Ground-state bootstrap of a loop of three Josephson junctions

Superconducting islands 1 and 2 and the ground, 0, are joined by the junctions 1–0 (area 0.5), 1–2 and 2–0. A junction of the default area, 1, has capacitance C and Josephson energy 10, in units of e²/2C. A further capacitance C joins each of 1–0 and 2–0. H = 4nᵀc⁻¹n + V, where c is the capacitance matrix in units of C, nⱼ = −i ∂/∂φⱼ counts Cooper pairs, with no cut-off, and
  V = −5 cos φ₁ − 10 cos φ₂ − 10 cos(φ₁ − φ₂).
Bound the ground energy E₀ on both sides.

Bounds, including derived ones, are rounded outwards (lower ones down, upper ones up). Gaps and growth factors come from the printed numbers.

Here c = [2.5, −1; −1, 3], so the charging energy is (24n₁² + 16n₁n₂ + 20n₂²)/13. The ground state is invariant under (φ₁, φ₂) → (−φ₁, −φ₂). For an angle θ, write i[H, θ] = 2κm with [θ, m] = i, and V′ = i[m, V]. The stationarity of m sin tθ is the recursion 2κt⟨m cos tθ m⟩ = ⟨V′ sin tθ⟩ − ½κt³⟨cos tθ⟩. For instance, at t = 1:
  θ = φ₁: κ = 24/13, m = (3n₁ + n₂)/3, V′ = (15 sin φ₁ + 10 sin φ₂ + 20 sin(φ₁ − φ₂))/3
    ⟨m cos θ m⟩ = (195 − 72⟨cos φ₁⟩ + 260⟨cos φ₂⟩ − 195⟨cos 2φ₁⟩ − 130⟨cos(φ₁ + φ₂)⟩ + 130⟨cos(φ₁ − φ₂)⟩ − 260⟨cos(2φ₁ − φ₂)⟩)/288
  θ = φ₁ − φ₂: κ = 28/13, m = (4n₁ − 3n₂)/7, V′ = (20 sin φ₁ − 30 sin φ₂ + 70 sin(φ₁ − φ₂))/7
    ⟨m cos θ m⟩ = (455 + 195⟨cos φ₁⟩ + 130⟨cos φ₂⟩ − 98⟨cos(φ₁ − φ₂)⟩ − 130⟨cos(2φ₁ − φ₂)⟩ − 195⟨cos(φ₁ − 2φ₂)⟩ − 455⟨cos(2φ₁ − 2φ₂)⟩)/392
  θ = φ₂: κ = 20/13, m = 0.4n₁ + n₂, V′ = 2 sin φ₁ + 10 sin φ₂ − 6 sin(φ₁ − φ₂)
    ⟨m cos θ m⟩ = 1.625 + 0.975⟨cos φ₁⟩ − 0.25⟨cos φ₂⟩ − 0.325⟨cos(φ₁ + φ₂)⟩ + 0.325⟨cos(φ₁ − φ₂)⟩ − 1.625⟨cos 2φ₂⟩ − 0.975⟨cos(φ₁ − 2φ₂)⟩

For a real periodic F, H is the local energy ε = (H exp F)/exp F plus a positive form in the operators ∂ⱼ − ∂ⱼF. Take
  F = 0.9 cos φ₁ + 1.5 cos φ₂ + 1.1 cos(φ₁ − φ₂)
  ∂₁F = −0.9 sin φ₁ − 1.1 sin(φ₁ − φ₂)
  ∂₂F = −1.5 sin φ₂ + 1.1 sin(φ₁ − φ₂)
  ε = (−2458 − 3160 cos φ₁ − 5792 cos φ₂ + 486 cos 2φ₁ + 540 cos(φ₁ + φ₂) − 5500 cos(φ₁ − φ₂) + 1125 cos 2φ₂ + 792 cos(2φ₁ − φ₂) + 990 cos(φ₁ − 2φ₂) + 847 cos(2φ₁ − 2φ₂))/650
A sum of squares proves ε ≥ −18.9, so E₀ ≥ −18.9. With more harmonics,
  F = 0.91 cos φ₁ + 1.96 cos φ₂ + 1.43 cos(φ₁ − φ₂) − 0.11 cos 2φ₂ − 0.01 cos(φ₁ − 2φ₂) − 0.08 cos(2φ₁ − 2φ₂)
  ε = (−389139 − 384640 cos φ₁ − 512124 cos φ₂ + 47574 cos 2φ₁ + 90220 cos(φ₁ + φ₂) − 485976 cos(φ₁ − φ₂) + 148444 cos 2φ₂ + 122920 cos(2φ₁ − φ₂) − 8008 cos(φ₁ + 2φ₂) + 184224 cos(φ₁ − 2φ₂) − 43120 cos 3φ₂ + 97979 cos(2φ₁ − 2φ₂) − 22012 cos(φ₁ − 3φ₂) + 2420 cos 4φ₂ − 11648 cos(3φ₁ − 2φ₂) − 21676 cos(2φ₁ − 3φ₂) + 352 cos(φ₁ − 4φ₂) − 32032 cos(3φ₁ − 3φ₂) + 2130 cos(2φ₁ − 4φ₂) + 320 cos(3φ₁ − 4φ₂) + 1792 cos(4φ₁ − 4φ₂))/65000
Now ε ≥ −18.71, so E₀ ≥ −18.71.

At level L, an operator O combines products of up to L of V's exponentials, and of up to L − 1 with one nⱼ. Every state has ⟨O†O⟩ ≥ 0, and the ground state is stationary and has ⟨O†[H, O]⟩ ≥ 0 too. The least and greatest ⟨H⟩ that they allow bound E₀, by exactly checked semidefinite duals. The gap is from the lower bound to the best trial energy, relative to the zero-point energy, E₀ − min V ≈ 6.49.

L | operators | lower, from ⟨O†O⟩ alone | lower | upper | gap | seconds
1 | 9 | −18.88 | −18.84 | none | 0.051 | 0.07
2 | 33 | −18.5176 | −18.5101 | −17.71 | 2.5×10⁻⁴ | 0.5
3 | 75 | −18.50911 | −18.508506 | −18.497 | 4.6×10⁻⁶ | 5

Trial states give E₀ ≤ −17.70 (a product state) and E₀ ≤ −18.508476 (all |nⱼ| ≤ 15). With constraints left out at level 2:

restriction | lower | distance from the best trial energy grows by
no exponential multiplies an nⱼ | −18.557 | ×30
only multiples of one term's angle | −18.5110 | ×1.6
no product of two exponentials | −18.522 | ×8.3
no new operator uses φ₁ | −18.5116 | ×1.9
no new operator uses φ₁ − φ₂ | −18.5123 | ×2.4

The constraints bound other means too. The last two columns are uncertified.

mean of | certified at level 2, with ⟨H⟩ ≤ the trial energy | an optimum of ⟨O†O⟩ ≥ 0 at level 1 | product state
cos φ₁ | [0.84937, 0.84972] | 0.85 | 0.87
cos(φ₁ − φ₂) | [0.85788, 0.85820] | 0.86 | 0.78
cos φ₂ | [0.88026, 0.88051] | 0.88 | 0.90
n₁² | [0.9896, 0.9919] | 0.87 | 0.91
n₁n₂ | [−0.5348, −0.5333] | −0.47 | 0 within 10⁻⁴
n₂² | [1.2678, 1.2695] | 1.14 | 1.17

O = −0.8 sin φ₁ − sin φ₂ − 0.2 sin(φ₁ − φ₂) has zero mean, ⟨O[H, O]⟩ ≤ 2.954 and ⟨O²⟩ ≥ 0.533, so E₁ − E₀ ≤ 5.543 (diagonalization gives 5.371). With a flux phase of π/2 on junction 1–2 instead, level 2 and a trial state put E₀ in [−15.9762, −15.9747], higher by at least 2.53. With a flux phase of π on junction 1–2 instead, level 2 and a trial state put E₀ in [−10.8058, −10.7986], higher by at least 7.70. The harmonic approximation min V + ½Σω, with min V ≈ −25 and ω ≈ 5.79, 7.67, gives −18.27, which is provably too high.